Handy–Bessis bounds for a planar rotor in the potential −cos φ + 2 cos 2φ + 10 sin 2φ

A planar rotor has H = n² + V in units of its rotational constant, with V = −cos φ + 2 cos 2φ + 10 sin 2φ and n = −i d/dφ on functions of period 2π. V has a local minimum of −10.8 at φ ≈ −0.865; a local minimum of −9.57 at φ ≈ 2.24; a local maximum of 9.43 at φ ≈ 0.703; a local maximum of 11.0 at φ ≈ −2.47. Bound the lowest level, E₀.

Bounds, including derived ones, are rounded outwards (lower ones down, upper ones up). Widths come from the printed numbers.

The lowest state has no node, so cₜ = ∫ψ cos tφ dφ and sₜ = ∫ψ sin tφ dφ are the moments of a positive measure. For a test function h, (H − E)h = R with
  R = −h″ + (−cos φ + 2 cos 2φ + 10 sin 2φ − E)h.
At E = E₀, ∫Rψ dφ = 0. Taking h = cos tφ and sin tφ gives
  cₜ₊₂ − 0.5cₜ₊₁ + [t² − E]cₜ − 0.5cₜ₋₁ + cₜ₋₂ + 5sₜ₊₂ − 5sₜ₋₂ = 0
  −5cₜ₊₂ + 5cₜ₋₂ + sₜ₊₂ − 0.5sₜ₊₁ + [t² − E]sₜ − 0.5sₜ₋₁ + sₜ₋₂ = 0
With c₀ = 1, in terms of E, c₁, s₁ and c₂,
  s₂ = 0.1E + 0.1c₁ − 0.2c₂
  s₃ = (50 + E − 299c₁ + 100Ec₁ − 500s₁ + 20Es₁ + 48c₂)/520
  c₃ = (2 − E + 91c₁ + 4Ec₁ − 20s₁ − 20Es₁ + 4c₂)/104
  s₄ = (−2575 − 110E + 26E² + 1040c₁ + 76Ec₁ − 120s₁ − 120Es₁ − 4955c₂ + 1248Ec₂)/6760
  c₄ = (2472 + 207E − 52E² + 455c₁ − 100Ec₁ − 20s₁ − 20Es₁ − 854c₂ + 208Ec₂)/2704

Their Toeplitz matrix must be positive. Where that fails, some h has R > 0, which the integral above forbids at E₀. At E = −7,
  h = 7.25 − 5.6 cos φ + 6.9 sin φ − 1.4 cos 2φ − 7 sin 2φ + 2 cos 3φ + sin 3φ − cos 4φ + 0.4 sin 4φ
  h″ = 5.6 cos φ − 6.9 sin φ + 5.6 cos 2φ + 28 sin 2φ − 18 cos 3φ − 9 sin 3φ + 16 cos 4φ − 6.4 sin 4φ
  R = 17.15 − 15.45 cos φ + 14.8 sin φ + 1.9 cos 2φ − 3.05 sin 2φ − 6.9 cos 3φ − 1.8 sin 3φ + 9.6 cos 4φ − 5.3 sin 4φ − 2.5 cos 5φ + 10.8 sin 5φ − 3 cos 6φ − 4.6 sin 6φ
R is positive, with minimum 0.097 at φ ≈ −0.842. As h > 0 too, the local energy E + R/h exceeds E, and E₀ > −7 (Barta).
At E = −4,
  h = −2 + cos 2φ + 4 sin 2φ + cos 4φ − 0.5 sin 4φ
  h″ = −4 cos 2φ − 16 sin 2φ − 16 cos 4φ + 8 sin 4φ
  R = 13 + 1.5 cos φ − 2 sin φ + 2.5 cos 2φ + 6.5 sin 2φ − cos 3φ − 1.75 sin 3φ + cos 4φ − sin 4φ − 0.5 cos 5φ + 0.25 sin 5φ + 3.5 cos 6φ + 4.5 sin 6φ
R is positive, with minimum 1.1 at φ ≈ 2.64. Here h changes sign at φ ≈ −1.82, 0, 1.32 and π. Kept only where h < 0, so that hR < 0, the test function is a trial state of energy below E, so E₀ < −4.
The table has the best bounds found as more moments are used, each with an exactly checked h. Diagonalization guides the search for E. The interval's width is relative to the first excitation energy, E₁ − E₀ ≈ 1.19.

moments up to | matrix size | E₀ | width | seconds
harmonic 2 | 3 | [−10.84, 11.07] | 18 | 0.03
harmonic 4 | 5 | [−8.26, 0.21] | 7.1 | 0.03
harmonic 6 | 7 | [−6.88, −4.99] | 1.6 | 0.06
harmonic 8 | 9 | [−6.601, −6.46] | 0.12 | 0.06
harmonic 10 | 11 | [−6.5568, −6.5476] | 0.0077 | 0.1
harmonic 12 | 13 | [−6.55264, −6.55216] | 4.0×10⁻⁴ | 0.1
harmonic 14 | 15 | [−6.552413, −6.552395] | 1.5×10⁻⁵ | 0.2
harmonic 16 | 17 | [−6.55240466, −6.55240418] | 4.0×10⁻⁷ | 0.3

Let E* be the lowest level for V = −cos φ + 2 cos 2φ + 5 sin 2φ. With test functions h,
  R = −h″ + (−cos φ + 2 cos 2φ + 5 sin 2φ − E)h
  cₜ₊₂ − 0.5cₜ₊₁ + [t² − E]cₜ − 0.5cₜ₋₁ + cₜ₋₂ + 2.5sₜ₊₂ − 2.5sₜ₋₂ = 0
  −2.5cₜ₊₂ + 2.5cₜ₋₂ + sₜ₊₂ − 0.5sₜ₊₁ + [t² − E]sₜ − 0.5sₜ₋₁ + sₜ₋₂ = 0
  s₂ = 0.2E + 0.2c₁ − 0.4c₂
  s₃ = (25 + 2E − 148c₁ + 50Ec₁ − 125s₁ + 20Es₁ + 21c₂)/145
  c₃ = (2 − E + 16c₁ + 4Ec₁ − 10s₁ − 10Es₁ + 4c₂)/29
At E = −4.3,
  h = 50 − 20 cos φ + 20 sin φ − cos 2φ − 30 sin 2φ
  h″ = 20 cos φ − 20 sin φ + 4 cos 2φ + 120 sin 2φ
  R = 149 − 125.5 cos φ + 51 sin φ + 101.7 cos 2φ − 9 sin 2φ − 69.5 cos 3φ − 15 sin 3φ + 74 cos 4φ − 32.5 sin 4φ
R is positive, with minimum 2.0 at φ ≈ −0.988. Also h > 0, so E* > −4.3.
Moments up to harmonic 16 put E* in [−2.91028008, −2.91028005], and E* − E₀ in [3.64212410, 3.64212461].